How small can Nd¹⁷⁺ be?

Nd¹⁷⁺ (technetium-like neodymium) has 43 electrons and a fixed nucleus, with H = Σᵢ(−½∇ᵢ² − 60/rᵢ) + W (continuum, nonrelativistic, atomic units), where W sums 1/rᵢⱼ over 903 pairs. What do bounds on energies prove about ⟨Σrᵢ⟩, ⟨Σrᵢ²⟩ and ⟨Σ1/rᵢ²⟩ in an exact ground state, of energy E?

Bounds are rounded outwards (lower ones down, upper ones up), as are the two percentages that pin ⟨Σ1/rᵢ²⟩. The gap and percentages come from the printed numbers.

The Hartree–Fock determinant [Kr] 4d⁷ ⁴F gives E ≤ −9181. So for an observable A and any number t, a lower bound L on H + tA gives, in the ground state, t⟨A⟩ ≥ L − E ≥ L + 9181. Smearing the 43 electrons to Gaussians of width s lowers their repulsion, and their difference from a screening charge (charges q shaped like exp(−r²/a²)) has a positive Coulomb energy. Dropping that square gives Onsager's inequality W ≥ Σᵢu(rᵢ) − D, with u(r) = maxₛ[Σq erf(r/√(a² + s²))/r − 1/(√(2π)s)] and D = ΣΣqq′/√(π(a² + a′²)). That leaves independent electrons, whose lowest levels we add up. At t = 0, (q, a) = (1.7, 0.025), (5.9, 0.071), (16.5, 0.19), (18.7, 0.52) gives D ≤ 2873.72 (the unrounded sum of self-energies near 46.1, 196, 572, 268 and cross terms near 150, 165, 68.9, 542, 237, 629). At a few radii, with one term for each Gaussian and the smeared electron's self-energy last, adding the terms as rounded:

r | best s | u(r) | screened charge 60 − ru
0.01 | 0.017 | 61 + 91 + 98 + 41 − 23 = 268 | 57.3
0.02 | 0.019 | 54 + 88 + 97 + 41 − 21 = 259 | 54.8
0.05 | 0.028 | 32.0 + 76.2 + 94.8 + 40.4 − 14.2 = 229.2 | 48.5
0.1 | 0.043 | 16.9 + 53.8 + 87.8 + 40.0 − 9.3 = 189.2 | 41.1
0.2 | 0.071 | 8.5 + 29.4 + 69.0 + 38.3 − 5.6 = 139.6 | 32.1
0.5 | 0.17 | 3.40 + 11.80 + 32.82 + 30.06 − 2.35 = 75.73 | 22.1
1 | 0.37 | 1.70 + 5.90 + 16.49 + 18.20 − 1.08 = 41.21 | 18.8

Lower bounds on the filled levels of −½∇² − 60/r + u are 1s² −1546.86, 2s² −259.41, 2p⁶ −248.02, 3s² −69.47, 3p⁶ −64.30, 3d¹⁰ −54.41, 4s² −25.23, 4p⁶ −23.14, 4d⁷ −19.33, so E ≥ −6494.11 − 2873.72 ≥ −9368. That gap, 187 or 2.0% of the upper bound's size, gets divided by t, so t can't be small, while a large t distorts the atom.

The virial theorem puts the kinetic energy at T ≤ 9368. Hardy's inequality gives ⟨Σ1/rᵢ²⟩ ≤ 8T ≤ 74944. Filling oscillator shells, 2 × 1.5 + 6 × 2.5 + 12 × 3.5 + 20 × 4.5 + 3 × 5.5 = 166.5, gives ⟨Σrᵢ²⟩ ≥ 166.5²/2T ≥ 1.47. Filling hydrogenic ones gives ⟨Σ1/rᵢ⟩ ≤ 2√((2/2 + 8/8 + 18/18 + 15/32)T) ≤ 361, so ⟨Σrᵢ⟩ ≥ 43²/361 ≥ 5.1. Adding tA to the one-electron potential, and refitting the screening, gives, around the best t:

A | t | L | ⟨A⟩
Σ1/rᵢ² | −0.015 | −9667 | ≤ 32400
Σ1/rᵢ² | −0.03 | −10012 | ≤ 27700
Σ1/rᵢ² | −0.07 | −11323 | ≤ 30600
Σ1/rᵢ² | 0.03 | −8872 | ≥ 10300
Σ1/rᵢ² | 0.07 | −8353 | ≥ 11828
Σ1/rᵢ² | 0.15 | −7593 | ≥ 10586
Σrᵢ | 70 | −8465 | ≥ 10.2
Σrᵢ | 150 | −7558 | ≥ 10.8
Σrᵢ | 300 | −6107 | ≥ 10.2
Σrᵢ² | 70 | −8964 | ≥ 3.10
Σrᵢ² | 150 | −8613 | ≥ 3.78
Σrᵢ² | 300 | −8124 | ≥ 3.52

With the term 150r², (q, a) = (1.6, 0.024), (5.5, 0.065), (15, 0.18), (20.9, 0.34) gives D ≤ 3423.23 and, per electron, the lower bounds 1s² −1523.97, 2s² −238.62, 2p⁶ −227.09, 3s² −44.28, 3p⁶ −39.55, 3d¹⁰ −31.03, 4s² 20.24, 4p⁶ 21.78, 4f⁷ 23.39, so H + tA ≥ −5188.99 − 3423.23 ≥ −8613. Hence ⟨Σrᵢ²⟩ ≥ (−8613 + 9181)/150 ≥ 3.78. Compared with t = 0, this filling has 7 more in 4f, with 7 fewer in 4d.

With the term 150r, (q, a) = (1.6, 0.024), (5.2, 0.064), (15.3, 0.17), (20.8, 0.33) gives D ≤ 3519.86 and, per electron, the lower bounds 1s² −1515.01, 2s² −220.45, 2p⁶ −210.58, 3s² −15.20, 3p⁶ −11.25, 3d¹⁰ −4.47, 4s² 54.15, 4p⁶ 55.43, 4f⁷ 56.92, so H + tA ≥ −4037.68 − 3519.86 ≥ −7558. Hence ⟨Σrᵢ⟩ ≥ (−7558 + 9181)/150 ≥ 10.8.

The term −0.03/r² lowers the effective l of s states to √(¼ − 0.06) − ½ = −0.064. Then (q, a) = (1.7, 0.022), (6, 0.068), (16.8, 0.19), (18.4, 0.52) gives D ≤ 2944.52 and, per electron, the lower bounds 1s² −1790.40, 2s² −282.73, 2p⁶ −252.65, 3s² −73.94, 3p⁶ −64.84, 3d¹⁰ −54.20, 4s² −26.32, 4p⁶ −23.19, 4d⁷ −19.21, so H + tA ≥ −7067.33 − 2944.52 ≥ −10012. Hence ⟨Σ1/rᵢ²⟩ ≤ (−10012 + 9181)/(−0.03) ≤ 27700.

For comparison, per electron in the determinant's (not canonical) orbitals:

subshell | ⟨1/r²⟩ | ⟨r⟩ | ⟨r²⟩
1s | 7093 | 0.0253 | 0.000855
2s | 770 | 0.108 | 0.0137
2p | 257 | 0.0917 | 0.0102
3s | 163 | 0.280 | 0.0893
3p | 54.3 | 0.270 | 0.0841
3d | 30.7 | 0.241 | 0.0681
4s | 42.0 | 0.611 | 0.418
4p | 13.8 | 0.622 | 0.436
4d | 7.36 | 0.639 | 0.467
sum over all 43 | 18445 | 14.8 | 8.18

So ⟨Σ1/rᵢ²⟩, of which 1s supplies 77%, is pinned between 64% and 151% of the determinant's value. The bound on ⟨Σrᵢ⟩ reaches 73% (from T alone, 34%), and that on ⟨Σrᵢ²⟩, of which 4d supplies 40%, reaches 46% (from T alone, 18%). Neither gets an upper bound, since for t < 0 the energy is unbounded below.